Bazley's bounds for two electrons in a one-dimensional trap

Two electrons in ℝ have H = ½(p₁² + p₂² + r₁² + r₂²) + V in oscillator units, with V = 1/r at distance r. In effective atomic units that is ω = 1. E is the second level with odd relative parity (a triplet) and an unexcited centre of mass.

Bounds are rounded outwards (lower ones down, upper ones up). Gaps and other percentages come from the printed numbers.

Write the state as f(r) times the free r exp(−r²/4). On f, H = 2 + K + V, and means ⟨…⟩ have the weight r² exp(−r²/2). Here Krᵏ = k rᵏ − k(k + 1) rᵏ⁻², so Kr² = −6 + 2r² and Kr⁴ = −20r² + 4r⁴. ⟨Krᵏ⟩ = 0 and ⟨r⟩ = μ = 2√(2/π) ≈ 1.595769 give ⟨r⁻¹⟩ = (1/2)μ, ⟨r²⟩ = 3, ⟨r³⟩ = 4μ, ⟨r⁴⟩ = 15, ⟨r⁵⟩ = 24μ, ⟨r⁶⟩ = 105, ⟨r⁷⟩ = 192μ, ⟨r⁸⟩ = 945 and ⟨r⁹⟩ = 1920μ.

K has eigenfunctions f₀ = 1, f₁ = 1 − (1/3)r² and f₂ = 1 − (2/3)r² + (1/15)r⁴, at 0, 2 and 4, and ⟨f₁²⟩ = ⟨1 − (2/3)r² + (1/9)r⁴⟩ = 1 − 2 + 5/3 = 2/3 and ⟨f₂²⟩ = ⟨1 − (4/3)r² + (26/45)r⁴ − (4/45)r⁶ + (1/225)r⁸⟩ = 1 − 4 + 26/3 − 28/3 + 21/5 = 8/15. If P projects on the first n, Schwarz's inequality gives Bazley's V ≥ P(PV⁻¹P)⁻¹P. K plus this smaller operator is an n × n matrix with all other levels untouched, so its levels are lower bounds. V⁻¹ = r needs
⟨f₀|r|f₀⟩ = ⟨r⟩ = μ
⟨f₀|r|f₁⟩ = ⟨r − (1/3)r³⟩ = μ − (4/3)μ = −(1/3)μ
⟨f₁|r|f₁⟩ = ⟨r − (2/3)r³ + (1/9)r⁵⟩ = μ − (8/3)μ + (8/3)μ = μ
⟨f₀|r|f₂⟩ = ⟨r − (2/3)r³ + (1/15)r⁵⟩ = μ − (8/3)μ + (8/5)μ = −(1/15)μ
⟨f₁|r|f₂⟩ = ⟨r − r³ + (13/45)r⁵ − (1/45)r⁷⟩ = μ − 4μ + (104/15)μ − (64/15)μ = −(1/3)μ
⟨f₂|r|f₂⟩ = ⟨r − (4/3)r³ + (26/45)r⁵ − (4/45)r⁷ + (1/225)r⁹⟩ = μ − (16/3)μ + (208/15)μ − (256/15)μ + (128/15)μ = μ.
Normalized, V⁻¹ ≈ [[1.596, −0.6515, −0.1457], [−0.6515, 2.394, −0.8921], [−0.1457, −0.8921, 2.992]], which is inverted before rounding.
For n = 2, inverting and adding K gives [[0.705, 0.192], [0.192, 2.470]], with second eigenvalue 1.5875 + √(0.8825² + 0.192²) ≈ 2.491 < 4, so E − 2 ≥ 2.490.
For n = 3, inverting and adding K gives [[0.734, 0.240, 0.107], [0.240, 2.548, 0.175], [0.107, 0.175, 4.392]], with second eigenvalue 2.560 < 6, so E − 2 ≥ 2.560.

From above, ⟨1/r − (1/3)r⟩ = (1/2)μ − (1/3)μ = (1/6)μ and ⟨1/r − (2/3)r + (1/9)r³⟩ = (1/2)μ − (2/3)μ + (4/9)μ = (5/18)μ give the Ritz matrix [[0.798, 0.326], [0.326, 2.665]], with second eigenvalue 1.7315 + √(0.9335² + 0.326²) ≈ 2.720. Here are the bounds on E − 2, with gaps relative to V's shift of this level, about 0.634.
n | lower | upper | gap
2 | 2.490 | 2.721 | 36%
3 | 2.560 | 2.655 | 15%
4 | 2.584 | 2.645 | 9.6%
8 | 2.613 | 2.637 | 3.8%
16 | 2.624 | 2.636 | 1.9%
32 | 2.6298 | 2.6348 | 0.79%
The last step divides the gap by 1.9/0.79 ≈ 2.4 ≈ 2^1.3, and 93% of the rest is the lower bound's, measured from the middle of the final enclosure. Even functions miss the cusp f′(0)/f(0) = 1/2. Inner projections and Rayleigh–Ritz on 8 powers of r, odd ones included (30 ms), give 2.63447409155 ≤ E − 2 ≤ 2.63447409215. Altogether 4.63447409155 ≤ E ≤ 4.63447409215.